The transverse-field Ising model on a hexagonal bipyramid, at Γ = 1.5

With Pauli matrices on 8 sites, H = C − Γ Σ Xᵢ and C = Σ J ZᵢZⱼ over 18 bonds:
J = 2 on 1–2, 1–6, 2–3, 3–4, 4–5, 5–6
J = 1 on 1–7, 1–8, 2–7, 2–8, 3–7, 3–8, 4–7, 4–8, 5–7, 5–8, 6–7, 6–8
Bound the lowest energy E₀.

Bounds are rounded outwards (lower ones down, upper ones up), and the values g(b) are rounded down before they are summed. Errors come from the printed bounds.

C is least, −12, in 8 configurations, such as {1,3,5} down, which frustrates 2–7, 2–8, 4–7, 4–8, 6–7, 6–8. So −12 − 8×1.5 = −24 ≤ E₀ ≤ −12. Give each site half of its bonds' energy, of size at most ½Σ|J|. Xᵢ anticommutes with that, so E₀ ≥ −8×√(1.5² + 3²) ≥ −26.833. That ignores frustration. Sharing out only 0.3C, and bounding the rest by C's minimum, E₀ ≥ −0.7×12 − 8×√(1.5² + 0.9²) ≥ −22.395.

No off-diagonal element is positive, so E₀ ≥ min Hψ/ψ over configurations, for any ψ > 0 (Barta). Take ψ = r^(C/2) with r = 0.808. If flipping site i raises C by 2bᵢ, then Hψ/ψ = Σ g(bᵢ) with g(b) = −b/2 − 1.5×0.808ᵇ, which is at least −3.418 at b = 6, −2.64 at 4, −1.98 at 2, −1.5 at 0, −1.298 at −2, −1.52 at −4, −2.391 at −6. The worst configuration at each value of C:
C | configurations | down spins of the worst | Hψ/ψ
−12 | 8 | {1,3,5} | 3g(6) + 3g(2) + 2g(0) ≥ −19.194
−8 | 18 | {1,2,3,5} | g(6) + 6g(2) + g(−2) ≥ −16.596
−4 | 96 | {1,3,7} | 3g(4) + g(2) + 2g(0) + g(−2) + g(−4) ≥ −15.718
0 | 32 | {1,3} | 2g(6) + g(2) + 4g(−2) + g(−6) ≥ −16.399
4 | 72 | {1,7} | 2g(4) + 2g(0) + 4g(−4) ≥ −14.36
8 | 12 | {1,2} | 2g(2) + 4g(−2) + 2g(−6) ≥ −13.934
12 | 16 | {1} | g(6) + 2g(−2) + 2g(−4) + 3g(−6) ≥ −16.227
24 | 2 | {} | 8g(−6) ≥ −19.128
So Barta's bound is E₀ ≥ −19.194.

The eigenvector certifies −17.02729 ≤ E₀ ≤ −17.02728. It has mean X ≈ 0.62, and weight ≈ 0.68 on the 8 minima of C. Optimized Barta and Rayleigh bounds, with sizes counted after symmetry, and errors from that upper end relative to the 5.02728 that it gains below −12:
  log ψ ∝ C (1 parameter): −19.187 (43%) and −16.501 (10%)
  a weight per bond (2 parameters): −18.508 (29%) and −16.644 (7.6%)
  + ZᵢZⱼ at distance 2 (5 parameters): −17.304 (5.5%) and −16.999 (0.56%)
  + any function of each bᵢ (12 parameters): −17.088 (1.2%) and −17.015 (0.24%)
Minimizing ⟨H⟩ subject only to ⟨O†O⟩ ≥ 0 needs no enumeration. It gives −17.614 (12%; 17 moments) with O spanned by 1 and single Paulis, −17.614 (12%; 31 moments) with bond ZZ too and −17.060 (0.65%; 148 moments, 0.4 s) with all bond strings.

The two simple lower bounds at other fields, each retuned, with wC shared out among the sites and the rest bounded by C's minimum:
Γ | w | anticommutation ≥ | r | Barta ≥ | E₀ ≤
0.25 | 0.05 | −13.74 | 0.62 | −12.84 | −12.55
1 | 0.2 | −18.93 | 0.764 | −16.35 | −14.86
3 | 0.6 | −32.79 | 0.8764 | −29.00 | −26.53
10 | 1 | −83.53 | 0.9543 | −81.98 | −80.82